Masses 1, 2 and 10 with charges 3, 2 and 1 in a 3D trap, at coupling 0.2

In the 3D continuum (ħ = 1), with no exchange symmetry imposed,
H = p₁²/2 + p₂²/4 + p₃²/20 + 3r₁²/2 + r₂² + r₃²/2 + 1.2/r₁₂ + 0.6/r₁₃ + 0.4/r₂₃.
Bound the lowest energy E.

Final and intermediate bounds are rounded outwards (lower ones down, upper ones up), with their coefficients rounded in the safe direction. Gaps come from the printed bounds.

1. No repulsion. Dropping the positive repulsion leaves independent oscillators, so E ≥ (3/2)(√3 + 1 + √10/10) ≥ 4.572.

2. Tangents. By convexity in r², g/r ≥ 3g/(2d) − gr²/(2d³):
d = 1.4: 1.2/r₁₂ ≥ 1.2857 − 0.438r₁₂²/2
d = 1.3: 0.6/r₁₃ ≥ 0.6923 − 0.274r₁₃²/2
d = 1.3: 0.4/r₂₃ ≥ 0.4615 − 0.183r₂₃²/2
The potential is then at least 2.4395 + Σ Kᵢⱼrᵢ·rⱼ/2, with K = [2.288, 0.438, 0.274; 0.438, 1.379, 0.183; 0.274, 0.183, 0.543].

3. A sum of squares. For symmetric B and the mass matrix M, Σ ‖(∇ⱼ + (Br)ⱼ)ψ‖²/(2mⱼ) ≥ 0 says that the kinetic energy plus r·BM⁻¹Br/2 is at least (3/2)Σ Bᵢᵢ/mᵢ. B = [1.5, 0.19, 0.15; 0.19, 1.63, 0.15; 0.15, 0.15, 2.25] leaves
K − BM⁻¹B = [0.0177, −0.0041, 0.001; −0.0041, 0.0122, −0.0015; 0.001, −0.0015, 0.003],
which is diagonally dominant, hence nonnegative. Dropping it, E ≥ 2.4395 + (3/2)(1.5 + 1.63/2 + 2.25/10) ≥ 6.249.

4. A Gaussian trial state. In exp(−r·Cr/20), ⟨pᵢ²⟩ = 0.15Cᵢᵢ, and each Cartesian component has the covariance 5C⁻¹. A component of rᵢⱼ has the variance σ² = 5(C⁻¹ᵢᵢ + C⁻¹ⱼⱼ − 2C⁻¹ᵢⱼ), and ⟨1/rᵢⱼ⟩ = √(2/π)/σ. Take C = [15, 2, 2; 2, 16, 2; 2, 2, 21], whose leading minors are 15, 236, 4848, with C⁻¹ = [332, −38, −28; −38, 311, −26; −28, −26, 236]/4848.
Kinetic energy: 0.075(15 + 16/2 + 21/10) = 1.8825
Trap: (15/2)(3·332 + 2·311 + 236)/4848 ≤ 2.8682
Repulsion: √(1939.2/π)·(1.2/√719 + 0.6/√624 + 0.4/√599) ≤ 2.1147
So E ≤ 1.8825 + 2.8682 + 2.1147 ≤ 6.866.

Result: 6.249 ≤ E ≤ 6.866. The gap is 26.9% of the trial energy's rise above step 1, 2.294.

Second case. With no exchange symmetry imposed,
H = p₁²/2 + p₂²/4 + p₃²/20 + 3r₁²/2 + r₂² + r₃²/2 + 3/r₁₂ + 1.5/r₁₃ + 1/r₂₃.

1. No repulsion. As in the last case.

2. Tangents. By convexity in r², g/r ≥ 3g/(2d) − gr²/(2d³):
d = 1.7: 3/r₁₂ ≥ 2.6470 − 0.611r₁₂²/2
d = 1.6: 1.5/r₁₃ ≥ 1.4062 − 0.367r₁₃²/2
d = 1.5: 1/r₂₃ ≥ 1 − 0.297r₂₃²/2
The potential is then at least 5.0532 + Σ Kᵢⱼrᵢ·rⱼ/2, with K = [2.022, 0.611, 0.367; 0.611, 1.092, 0.297; 0.367, 0.297, 0.336].

3. A sum of squares. B = [1.4, 0.29, 0.21; 0.29, 1.4, 0.28; 0.21, 0.28, 1.55] leaves
K − BM⁻¹B = [0.01554, −0.00388, −0.00015; −0.00388, 0.02006, −0.0033; −0.00015, −0.0033, 0.01245],
which is diagonally dominant, hence nonnegative. Dropping it, E ≥ 5.0532 + (3/2)(1.4 + 1.4/2 + 1.55/10) ≥ 8.435.

4. A Gaussian trial state. Take C = [13, 4, 3; 4, 13, 2; 3, 2, 13], whose leading minors are 13, 153, 1868, with C⁻¹ = [165, −46, −31; −46, 160, −14; −31, −14, 153]/1868.
Kinetic energy: 0.075(13 + 13/2 + 13/10) = 1.56
Trap: (15/2)(3·165 + 2·160 + 153)/1868 ≤ 3.8866
Repulsion: √(747.2/π)·(3/√417 + 1.5/√380 + 1/√341) ≤ 4.2876
So E ≤ 1.56 + 3.8866 + 4.2876 ≤ 9.735.

Result: 8.435 ≤ E ≤ 9.735. The gap is 25.2% of the trial energy's rise above step 1, 5.163.

Third case. With no exchange symmetry imposed,
H = p₁²/2 + p₂²/4 + p₃²/20 + 3r₁²/2 + r₂² + r₃²/2 + 6/r₁₂ + 3/r₁₃ + 2/r₂₃.

1. No repulsion. Dropping the positive repulsion leaves independent oscillators, so E ≥ (3/2)(√3 + 1 + √10/10) ≥ 4.57.

2. Tangents. By convexity in r², g/r ≥ 3g/(2d) − gr²/(2d³):
d = 2: 6/r₁₂ ≥ 4.5 − 0.75r₁₂²/2
d = 1.9: 3/r₁₃ ≥ 2.368 − 0.438r₁₃²/2
d = 2: 2/r₂₃ ≥ 1.5 − 0.25r₂₃²/2
The potential is then at least 8.368 + Σ Kᵢⱼrᵢ·rⱼ/2, with K = [1.812, 0.75, 0.438; 0.75, 1, 0.25; 0.438, 0.25, 0.312].

3. A sum of squares. B = [1.31, 0.38, 0.28; 0.38, 1.3, 0.18; 0.28, 0.18, 1.46] leaves
K − BM⁻¹B = [0.01586, 0.00016, −0.00388; 0.00016, 0.00736, 0.00032; −0.00388, 0.00032, 0.00424],
which is diagonally dominant, hence nonnegative. Dropping it, E ≥ 8.368 + (3/2)(1.31 + 1.3/2 + 1.46/10) ≥ 11.52.

4. A Gaussian trial state. Take C = [12, 5, 3; 5, 11, 2; 3, 2, 11], whose leading minors are 12, 107, 1090, with C⁻¹ = [117, −49, −23; −49, 123, −9; −23, −9, 107]/1090.
Kinetic energy: 0.075(12 + 11/2 + 11/10) = 1.395
Trap: (15/2)(3·117 + 2·123 + 107)/1090 ≤ 4.845
Repulsion: √(436/π)·(6/√338 + 3/√270 + 2/√248) ≤ 7.492
So E ≤ 1.395 + 4.845 + 7.492 ≤ 13.74.

Result: 11.52 ≤ E ≤ 13.74. The gap is 24.2% of the trial energy's rise above step 1, 9.17.